Two-sided bounds on the ionization energies of H₂GaCl

H₂GaCl is planar (yz), with Ga–Cl in that order along the twofold axis z. It has Ga–H = 1.56 Å, Ga–Cl = 2.17 Å and ∠HGaCl = 115°. Ĥ is the Coulomb Hamiltonian of 10 electrons (40 more are frozen) in 9 orbitals: 12a₁² 5b₂² 13a₁² 5b₁² 6b₂² of Hartree–Fock (RHF) in cc-pVDZ, and the 4 virtual combinations closest to the STO-3G space. Its rounded integrals define a finite-basis problem, not the continuum one. Energies are in eV, with totals counted from E(RHF) = −2383.928 Eh. The Fock levels are 12a₁ −16.69 (50% on Ga), 5b₂ −13.17 (37% on Cl), 13a₁ −12.88 (59% on Cl), 5b₁ −12.30 (95% on Cl), 6b₂ −11.56 (60% on Cl), 6b₁ 3.25 (95% on Ga), 14a₁ 6.60 (56% on Ga), 15a₁ 9.91 (63% on Ga) and 7b₂ 14.89 (58% on Ga). Percentages are uncertified weights of orbitals on sets of like atoms and, below, of vectors in excitations i → a of the RHF determinant (only the largest are listed).

ψ is the lowest of 1408 ¹A₁ states (in C₂v). Bound the vertical ionization energies I₁ ≤ I₂ ≤ …, counted within each symmetry, to ²B₂, ²B₁ and ²A₁ states of H₂GaCl⁺ in the same orbitals, with trial spaces of up to n + 1 holes and n particles (1h, 2h1p, …) and sharp floors under higher levels. Bounds are rounded outwards. Widths are taken from the printed bounds; other table entries, intermediate steps and diagnostics use unrounded values.

As exceptions, the intervals for I + ε and comparisons between bounds come from the printed numbers. In the tables, the Ritz value θ₁ is an upper bound, and so is rounded up.

A converged Temple bound fixes ψ's energy at −1.0532. Counted from there, Ritz values θ_j are upper bounds on I_j. Let W be the Gram matrix of their residuals, with W₁₁ = σ₁². Let β_m be level m + 1, rounded down after an untimed diagonalization and proved by a Cholesky factorization, so that I_(m+1) ≥ β_m. If θ_m < β_m, the eigenvalues of the m×m matrix θ_j δ_jk − W_jk/√((β_m − θ_j)(β_m − θ_k)) are lower bounds on I₁ to I_m (Lehmann; Temple for m = 1).

²B₂ has 2252 states, beginning with 92% 6b₂ hole, 90% 5b₂ hole, 46% 5b₁ 6b₂ → 6b₁ and 45% 5b₁ 6b₂ → 6b₁, and β₁ = 12.39, β₂ = 17.71 and β₃ = 18.30. The bare 6b₂ hole has θ = 11.559 + 1.053, and 39% of its variance is from 2h1p terms; its largest part is 12% 5b₂ 13a₁ → 14a₁. At 3h2p, θ₁ = 10.934, θ₂ = 12.461, W₁₁ = 3.122, W₂₂ = 3.114 and |W₁₂| = 0.3293. Temple gives I₁ ≥ 10.934 − 3.122/(12.39 − 10.934) ≈ 8.78. For m = 2 the diagonal is 10.934 − 3.122/6.776 = 10.47 and 12.461 − 3.114/5.249 = 11.87, and the coupling 0.3293/√(6.776×5.249) = 0.0552, so I₁ ≥ 10.47 and I₂ ≥ 11.86.
space | size | ms | θ₁ | σ₁ | I₁ ≥ (m = 1) | I₁ ≥ (m = 2) | I₁ ≥ (m = 3) | I₂ without β₁
1h | 2 | 9 | 12.62 | 6.59 | – | 1.96 | – | [4.98, 14.23]
2h1p | 31 | 14 | 11.70 | 5.03 | −24.57 | 7.31 | – | [7.86, 13.25]
3h2p | 215 | 16 | 10.94 | 1.77 | 8.78 | 10.47 | −199 | [11.86, 12.47]
4h3p | 744 | 61 | 10.883 | 0.804 | 10.453 | 10.787 | 10.794 | [12.29, 12.41]
5h4p | 1508 | 440 | 10.8723 | 0.194 | 10.8473 | 10.8667 | 10.8671 | [12.3868, 12.3915]
6h5p | 2037 | 1200 | 10.8719 | 0.0436 | 10.8706 | 10.8715 | 10.8716 | [12.3908, 12.3912]
At 2h1p, m = 2 is 8.3 times as tight as Temple. At 3h2p, m = 3 is 97 times looser than Temple.

²B₁ has 2168 states, beginning with 92% 5b₁ hole, 62% 6b₂² → 6b₁, 89% 5b₂ 6b₂ → 6b₁ and 27% 5b₂² → 6b₁, and β₁ = 17.56, β₂ = 17.98 and β₃ = 19.72. The bare 5b₁ hole has θ = 12.300 + 1.053, and 32% of its variance is from 2h1p terms; its largest part is 19% 13a₁ 5b₁ → 14a₁. At 2h1p, Temple gives I₁ ≥ 12.511 − 5.143²/(17.56 − 12.511) ≈ 7.27.
space | size | ms | θ₁ | σ₁ | I₁ ≥ (m = 1) | I₁ ≥ (m = 2) | I₁ ≥ (m = 3)
1h | 1 | 4 | 13.36 | 6.74 | 2.56 | – | –
2h1p | 22 | 13 | 12.52 | 5.14 | 7.27 | – | –
3h2p | 190 | 17 | 11.70 | 1.78 | 11.15 | – | 4.99
4h3p | 711 | 55 | 11.643 | 0.837 | 11.524 | 11.531 | 11.556
5h4p | 1457 | 400 | 11.6320 | 0.181 | 11.6264 | 11.6268 | 11.6279
6h5p | 1978 | 1200 | 11.6317 | 0.0407 | 11.6313 | 11.6313 | 11.6314
At 4h3p, m = 3 is 1.4 times as tight as Temple. At 3h2p, m = 3 is 12 times looser than Temple.

²A₁ has 2256 states, beginning with 92% 13a₁ hole, 84% 12a₁ hole, 49% 6b₂² → 14a₁ and 42% 12a₁ 5b₁ → 6b₁, and β₁ = 15.81, β₂ = 19.03 and β₃ = 20.37. The bare 13a₁ hole has θ = 12.884 + 1.053, and 35% of its variance is from 2h1p terms; its largest part is 12% 12a₁ 13a₁ → 14a₁. At 2h1p, Temple gives I₁ ≥ 13.135 − 4.994²/(15.81 − 13.135) ≈ 3.81.
space | size | ms | θ₁ | σ₁ | I₁ ≥ (m = 1) | I₁ ≥ (m = 2) | I₁ ≥ (m = 3) | I₂ without β₁
1h | 2 | 9 | 13.94 | 6.21 | −6.64 | −8.08 | – | [6.39, 17.75]
2h1p | 32 | 13 | 13.14 | 4.99 | 3.81 | 6.90 | – | [8.91, 16.65]
3h2p | 214 | 16 | 12.36 | 1.60 | 11.61 | 11.97 | 3.91 | [14.85, 15.90]
4h3p | 748 | 62 | 12.312 | 0.782 | 12.136 | 12.220 | 12.235 | [15.68, 15.83]
5h4p | 1508 | 390 | 12.3017 | 0.137 | 12.2962 | 12.2988 | 12.2992 | [15.8103, 15.8153]
6h5p | 2042 | 1300 | 12.3015 | 0.0321 | 12.3011 | 12.3012 | 12.3012 | [15.8145, 15.8150]
At 4h3p, m = 3 is 2.3 times as tight as Temple. At 3h2p, m = 3 is 11 times looser than Temple.

The best bounds, including those from β, compare with Koopmans' theorem (ε is the Fock level, as rounded) as follows, for the distinct tabulated levels enclosed to within 2 eV:
state | largest part | I | width/I | Koopmans' −ε | I + ε
1 ²B₂ | 92% 6b₂ hole | [10.8716, 10.8719] | 0.0028% | 11.56 | [−0.6884, −0.6881]
1 ²B₁ | 92% 5b₁ hole | [11.6314, 11.6317] | 0.0026% | 12.30 | [−0.6686, −0.6683]
1 ²A₁ | 92% 13a₁ hole | [12.3012, 12.3015] | 0.0024% | 12.88 | [−0.5788, −0.5785]
2 ²B₂ | 90% 5b₂ hole | [12.3908, 12.3912] | 0.0032% | 13.17 | [−0.7792, −0.7788]
2 ²A₁ | 84% 12a₁ hole | [15.8145, 15.8150] | 0.0032% | 16.69 | [−0.8755, −0.8750]